Weighted clusters for the spin-1 bilinear-biquadratic model on the triangle-decorated kagome lattice, J = (1, 1), b = 0.2

Spins 1 sit on the infinite kagome lattice with an extra site joined to both ends of every bond. Its 2D cell has nine sites (A1 to A3, B1 to B6), and A2(0,1) is A2 shifted by (0,1) cells. Each cell's 18 bonds form two symmetry classes:
class 1, J₁ = 1: A1–A2, A1–A2(0,1), A1–A3, A1–A3(−1,1), A2–A3, A2–A3(−1,0) (original bonds, making a connected net)
class 2, J₂ = 1: A1–B1, A1–B3, A1–B4(−1,1), A1–B5, A2–B1(0,−1), A2–B2, A2–B3, A2–B6(−1,0), A3–B2, A3–B4, A3–B5, A3–B6 (making a connected net)
H = Σ J [Sᵢ·Sⱼ + b (Sᵢ·Sⱼ)²] counts each bond once, with b = 0.2 and ħ = 1. Bound the ground-state energy per site, e.

Bounds are rounded outwards (lower ones down, upper ones up). Unless stated otherwise, gaps and percentages come from the printed numbers.

Let c₁, c₂ be the means of ⟨S·S⟩ over each class and q₁, q₂ those of ⟨(S·S)²⟩ over each class. Then e = (2/3)c₁ + (4/3)c₂ + (2/15)q₁ + (4/15)q₂. One bond has S·S = −2, −1, 1 at total spin 0, 1, 2, with levels −1.2, −0.8, 1.2. Term by term, e ≥ −2 × 1.2 = −2.4000.

Any state bounds e from above. These repeat a unit along the given cell vectors, perhaps with commuting or disjoint gates on top, so that interval arithmetic can evaluate them on the infinite lattice.
optimized unit | repeated by | e ≤
nine unentangled spins | (1,0) (0,1) | −0.3804
two 9-site clusters | (1,0) (1,−2) | −0.5670
two 9-site clusters joined by four 3-site gates | (1,0) (1,−2) | −0.6288

For Anderson's cluster bound, spread one cell's total couplings, 6 for c₁, 12 for c₂, 1.2 for q₁ and 2.4 for q₂, over the matching terms in a cluster, to make an operator W. Averaged over its symmetry copies, ⟨W⟩ = 9e in the ground state, so e ≥ λ/9 for its lowest eigenvalue λ. The weights can be tuned, and other terms added with weights that cancel over equivalent places, since neither changes that average. These are six of 50 clusters tried with tuned weights, each the best trade-off of bound and simplicity in its size range, except IV, picked as a weaker contrast:
I, a class-2 bond with two of its seven neighbours: A1, B1, A2(0,1), B4(−1,1)
II, a class-1 triangle with two of its 15 neighbours: A1, A2, A3, B2, B3
III, A1 with six of its eight neighbours: A1, B1, A2(0,1), A3(−1,1), B4(−1,1), B3, A2
IV, A1 with four of its eight neighbours and two further sites: A1, A2, A3, A2(0,1), A3(−1,1), B2, B6(−1,1)
V, a class-2 bond with six of its seven neighbours: A1, B1, A2(0,1), A3(−1,1), B4(−1,1), B5, A3, B3
VI, a class-1 triangle with seven of its 15 neighbours: A1, A2, A3, B5, B2, B3, A1(0,−1), A3(−1,0), B1(0,−1), B6(−1,0)

The table has certified lower bounds on e, with the number of free weights in brackets. The gap is from a row's best bound to the best trial state's energy, relative to 1.1621, that state's depth below the infinite-temperature energy 8/15.
cluster | sites | bonds by class | equal weights | tuned weights | added pair terms | added four-site terms | gap | seconds
I | 4 | 1+3 | −1.3900 | −1.1661 (4) | none free | none free | 46% | <0.1
II | 5 | 3+4 | −1.2318 | −1.0125 (4) | none free | −1.0124 (5) | 33% | 0.1
III | 7 | 4+6 | −1.0628 | −0.8179 (16) | −0.8178 (22) | −0.8141 (41) | 16% | 0.9
IV | 7 | 6+4 | −1.3742 | −1.1649 (2) | none free | none free | 46% | 0.2
V | 8 | 4+7 | −1.0243 | −0.7694 (18) | −0.7597 (36) | −0.7495 (142) | 10% | 9
VI | 10 | 6+10 | −0.9477 | −0.7275 (14) | −0.7114 (26) | not run | 7.1% | 29
On VI, tuned weights close 69% of the gap from −0.9477 and added pair terms 5.0%. The 5 sites of II beat the 7 of IV by 0.1525.

Number the sites of VI from 1 to 10. Each row's terms share its weight evenly.
for | terms | equal weight | mean in a ground state of that W | tuned weight
c₁ | 1–2, 2–3 | 2 | −0.271 | 2.862
c₁ | 1–3 | 1 | −0.169 | 0.203
c₁ | 2–7, 2–8 | 2 | 0.086 | 2.822
c₁ | 7–8 | 1 | −1.344 | 0.113
c₂ | 1–4, 3–4 | 2.4 | −1.072 | 0.188
c₂ | 1–6, 3–5 | 2.4 | −1.097 | 1.255
c₂ | 2–5, 2–6 | 2.4 | −0.753 | 4.676
c₂ | 2–9, 2–10 | 2.4 | −0.820 | 4.738
c₂ | 7–9, 8–10 | 2.4 | −1.372 | 1.143
q₁ | 1–2, 2–3 | 0.4 | 1.348 | 0.489
q₁ | 1–3 | 0.2 | 1.274 | 0.118
q₁ | 2–7, 2–8 | 0.4 | 1.173 | 0.481
q₁ | 7–8 | 0.2 | 2.120 | 0.112
q₂ | 1–4, 3–4 | 0.48 | 1.486 | −0.008
q₂ | 1–6, 3–5 | 0.48 | 1.530 | −0.463
q₂ | 2–5, 2–6 | 0.48 | 1.479 | 1.636
q₂ | 2–9, 2–10 | 0.48 | 1.558 | 1.717
q₂ | 7–9, 8–10 | 0.48 | 2.149 | −0.482
Equal weights let c₁ be −1.344 on 7–8 but 0.086 on the equivalent 2–7. Tuning gives these two terms the weights 0.11 and 1.4, and both means become −0.397 in a mixture of the tuned W's lowest states. For total Sᶻ = 2, 3, 4, 5, 6, W's lowest levels are −6.5475, −6.5475, −6.5475, −6.4307, −6.2949, and no other sector goes below the least of them. With these rounded weights, interval Cholesky factorization proves W ≥ −6.5475, so e ≥ −0.7275.

That optimum still tells apart operators that the lattice makes equivalent. Added terms equalize the sets (a), (b) and (c) in turn, each the best of up to four tried, using six of the twelve further free weights.
set | added terms | mean just before its turn | weight
(a) | S·S on 4–5, 4–6 | −0.333 | −0.54
(a) | S·S on 5–6 | 0.028 | 0.33
(a) | S·S on 9–10 | 0.018 | 0.21
(b) | S·S on 1–5, 3–6 | 0.651 | 0.254
(b) | S·S on 2–4 | 0.399 | −0.621
(b) | S·S on 7–10, 8–9 | 0.719 | 0.367
(c) | (S·S)² on 4–5, 4–6 | 1.395 | 0.188
(c) | (S·S)² on 5–6 | 1.273 | −0.066
(c) | (S·S)² on 9–10 | 1.255 | −0.122
The 18 earlier weights are now 2.731, 0.134, 2.956, 0.179, −0.066, 0.877, 5.132, 5.048, 1.009, 0.556, −0.005, 0.537, 0.112, 0.027, −0.455, 1.554, 1.772, −0.498. With this rounding, W ≥ −6.4041, so e ≥ −0.7116, a gain of 0.0159. With unrounded weights, the three steps bring 23%, 67% and 10% of the gain. The table's −0.7114 comes from a separate certificate, with all 26 free weights tuned to seven decimals.

The best lower bound is the table's entry for VI with added pair terms, whose certificate isn't printed. So −0.7114 ≤ e ≤ −0.6288, which is 0.2484 to 0.3310 below the unentangled state's −0.3804.
uncertified mean | optimum of cluster VI | best trial state | difference × coefficient in e
c₁ | −0.4578 | −0.3669 | 0.0606
c₂ | −0.7535 | −0.7407 | 0.0171
q₁ | 1.4600 | 1.4538 | −0.0008
q₂ | 1.5146 | 1.5356 | 0.0056
The last column adds up to 0.0825, which differs from cluster VI's gap of 0.0826 owing to rounding.

Retuning cluster V, without added terms, at other values of b gives these bounds, beside its uncertified means:
b | e ≥ | c₁ | c₂ | q₁ | q₂
−0.4 | −2.8985 | −0.26 | −0.81 | 1.72 | 2.22
−0.2 | −2.1009 | −0.34 | −0.84 | 1.64 | 2.00
0 | −1.3971 | −0.40 | −0.85 | 1.43 | 1.73
0.4 | −0.1813 | −0.48 | −0.75 | 1.37 | 1.45
0.6 | 0.3708 | −0.47 | −0.70 | 1.35 | 1.34
1 | 1.3956 | −0.33 | −0.54 | 1.22 | 1.14
Used as a trial state at another b, the original ground state has energy e + ((2/3)q₁ + (4/3)q₂)(b − 0.2), which can't be below that row's bound. Since e ≤ −0.6288, b = 1 gives (2/3)q₁ + (4/3)q₂ ≥ (1.3956 + 0.6288)/0.8 ≥ 2.530 and b = −0.2 gives (2/3)q₁ + (4/3)q₂ ≤ (−2.1009 + 0.6288)/(−0.4) ≤ 3.681.